Charge transfer with three strictly correlated electrons on 5 sites of a simple cubic lattice

A finite lattice model has three electrons, at most one per site. The sites are A (0,0,0), B (0,0,1), C (1,0,1), D (0,1,1), E (1,1,1). The Coulomb pair energy 100/r is rounded to w = 100, 71, 58 at squared distances r² = 1, 2, 3. For 0 ≤ x ≤ 0.55 the mean occupations are ρ = A 1 − x, B 0.65 − x, C 0.45 + x, D 0.5, E 0.4 + x. A plan is a mixture of configurations (lists of occupied sites) with these means, and V(x) is the least mean repulsion of any plan.

The pair energies are
    B   C   D   E
A 100  71  71  58
B     100 100  71
C          71 100
D             100

Lower bounds. For a potential u on the sites, let c be the least of repulsion minus summed u over the 10 configurations. Averaging over a plan gives V(x) ≥ c + Σ u_i ρ_i(x), a line of slope u_C + u_E − u_A − u_B. Each u below is optimal at the stated x, and a configuration that attains c is in brackets.
1. At x = 0, u = (42, 100, 42, 42, 0) has c = 271 − 184 = 87 (ABC) and Σuρ = 146.9 − 100x, so V ≥ 233.9 − 100x.
2. At x = 0.55, u = (0, 42, 42, 42, 58) has c = 229 − 100 = 129 (ABE) and Σuρ = 90.4 + 58x, so V ≥ 219.4 + 58x.
3. Lines 1 and 2 cross at x ≈ 0.09, where u = (0, 58, 42, 0, 0) has c = 271 − 100 = 171 (ABC) and Σuρ = 56.6 − 16x, so V ≥ 227.6 − 16x.
4. Lines 2 and 3 cross at x ≈ 0.11, where u = (0, 58, 42, 42, 42) has c = 229 − 100 = 129 (ABE) and Σuρ = 94.4 + 26x, so V ≥ 223.4 + 26x.

Upper bounds. At both ends, and wherever the highest line changes, a plan attains it:
x = 0: 0.4 ABE + 0.35 ACD + 0.15 ABD + 0.1 ABC costs 0.4·229 + 0.35·213 + 0.15·271 + 0.1·271 = 233.9.
Lines 1 and 3, x = 6.3/84 = 0.075: 0.475 ABE + 0.425 ACD + 0.075 BCD + 0.025 ABC costs 0.475·229 + 0.425·213 + 0.075·271 + 0.025·271 = 226.4.
Lines 3 and 4, x = 4.2/42 = 0.1: 0.45 ABE + 0.45 ACD + 0.05 BCD + 0.05 BCE costs 0.45·229 + 0.45·213 + 0.05·271 + 0.05·271 = 226.
Lines 4 and 2, x = 4/32 = 0.125: 0.475 ACD + 0.4 ABE + 0.1 BCE + 0.025 BDE costs 0.475·213 + 0.4·229 + 0.1·271 + 0.025·271 = 226.65.
x = 0.55: 0.45 CDE + 0.4 ACE + 0.1 BCE + 0.05 ACD costs 0.45·271 + 0.4·229 + 0.1·271 + 0.05·213 = 251.3.
Mixing neighbouring plans attains it in between, so V is exact throughout. Its greatest sag below its end-to-end chord is 11.2, and relative to that the largest gap was 13% with 2 lines and 4.1% with 3.

At a kink two potentials are optimal, so their difference stops a combination of counts n from fluctuating:
x | slope | in every optimal plan
0.075 | −100 → −16 | n(CE) = 1
0.1 | −16 → 26 | n(DE) = 1
0.125 | 26 → 58 | n(E) − n(B) = 0
For any bias b between −100 and −16, V(x) − bx is least at x = 0.075.